When do the charges 2 and −3 bind the state (0,0,1)?

An electron in ℝ³ has H = −½Δ − 2/r_A + 3/r_B in atomic units, with A and B fixed R apart. In ξ = (r_A+r_B)/R and η = (r_B−r_A)/R, that state has axial angular momentum m = 1, no node in ξ and no node in η. We enclose the critical distance R* beyond which its energy E is negative.

Bounds are rounded outwards (lower ones down, upper ones up). Gaps and percentages come from the printed bounds, and the last table's shares are rounded down.

Far apart it is A's n = 2 parabolic state with n₁ = 0 and n₂ = 0, and E ≈ −1/2 + 3/R, whose first two terms cancel at R = 6. By scaling, a level once bound stays so as R grows. At zero energy, 2r_Ar_B·H splits into X = −∂(ξ²−1)∂ + 1/(ξ²−1) + Rξ and Y = −∂(1−η²)∂ + 1/(1−η²) − 5Rη. The state is bound exactly when X's lowest eigenvalue α and Y's lowest β have α + β < 0.
Put κ² = 2R and x = κ(ξ−1). Expand in Laguerre functions, f = √x e^(−x/2) Σ cₖLₖ⁽¹⁾(x), whose squared norms go as the binomials C(k+1,1). X is the diagonal κ(2k+2) + κ²/2 + ¼, plus D†D with D = x d/dx + ½, minus 0.5κ/(x+2κ). D†D is a sum of squares, Σ ¼C(k+1,1)[k·cₖ₋₁ − (k+2)cₖ₊₁]². The last term is −1/4 plus more squares, since f²x/(x+2κ) is the minimum of (f−d)² + xd²/(2κ) over a second series d with coefficients dₖ. On series Σ (2l+1)uₗPₗ⁽¹⁾(η) of associated Legendre functions, Y has the form Σ C(l+1,2)[(2l+1)(l²+l−5R)uₗ² + 5R(l+2)(uₗ−uₗ₊₁)²]. Dropping squares lowers every eigenvalue, setting coefficients to zero raises it, and the negative pivots of Gaussian elimination count a form's negative eigenvalues. Forms are shown rounded, but their pivots come from the exact ones.

Take κ = 3.2, so R = 5.12, and drop the squares that reach k ≥ 3 or l ≥ 7. X − 11.9 leaves a tail ≥ 18.8 and
−0.38c₀² + 12.04c₁² + 37.26c₂² + 0.25(2c₁)² + 0.5(c₀ − 3c₂)² + 0.25(c₀ − d₀)² + 0.5(c₁ − d₁)² + 0.75(c₂ − d₂)² + 0.07813(d₀ − d₁)² + 0.2344(d₁ − d₂)²,
with the pivots 0.328 (d₀), 0.180 (c₀), 0.774 (d₁), 13.2 (c₁), 0.912 (d₂), 28.8 (c₂), so α ≥ 11.9. Y + 11.9 leaves a tail ≥ 42.3 and this matrix:
l | diagonal | to l+1 | pivot
1 | 41.7 | −76.8 | 41.7
2 | 268.5 | −307.2 | 127
3 | 1004 | −768 | 261
4 | 2871 | −1536 | 611
5 | 6914 | −2688 | 3055
6 | 10414 | – | 8049
With no negative pivot, β ≥ −11.9, so R* ≥ 5.12.

Take κ = 3.3, so R = 5.445, and zero the coefficients with k ≥ 3 or l ≥ 7. X − 12.8 leaves the form
−0.755c₀² + 11.69c₁² + 37.34c₂² + 0.25(2c₁)² + 0.5(c₀ − 3c₂)² + 0.75(2c₁)² + (3c₂)² + 0.25(c₀ − d₀)² + 0.5(c₁ − d₁)² + 0.75(c₂ − d₂)² + 0.07576(d₀ − d₁)² + 0.2273(d₁ − d₂)² + 0.4545d₂²,
with the pivots 0.326 (d₀), −0.197 (c₀), 0.803 (d₁), 15.9 (c₁), 1.37 (d₂), 62.5 (c₂), so α < 12.8. Y + 12.8 leaves this matrix:
l | diagonal | to l+1 | pivot
1 | 44.4 | −81.68 | 44.4
2 | 282 | −326.7 | 132
3 | 1042 | −816.8 | 232
4 | 2952 | −1634 | 70.7
5 | 7062 | −2859 | −30658
6 | 14960 | – | 15227
With one negative pivot, β < −12.8, so R* < 5.445.

With R tuned, longer cuts close in on R*:
Laguerre terms | Legendre terms | R* ≥ | R* < | gap/R* | time
2 | 2 | 2.3 | 11.4 | 173% | 20 ms
2 | 4 | 4.61 | 5.36 | 14% | 20 ms
3 | 6 | 5.2398 | 5.2482 | 0.16% | 20 ms
4 | 8 | 5.2429 | 5.2478 | 0.093% | 30 ms
6 | 8 | 5.24705 | 5.24720 | 0.0029% | 40 ms
9 | 8 | 5.2471723 | 5.2471754 | 5.9×10⁻⁵% | 60 ms
The estimate 6 was 14% too large.

Past 5.25, separation at E < 0 encloses the energy:
R | E | share of −1/2, at least | large-R series
5.8 | [−0.0343, −0.0342] | 6.8% | 0.0172
6.8 | [−0.0893, −0.0892] | 17% | −0.0588
8.4 | [−0.158, −0.157] | 31% | −0.143
10 | [−0.209, −0.208] | 41% | −0.200
16 | [−0.315, −0.314] | 62% | −0.313
26 | [−0.385, −0.384] | 76% | −0.385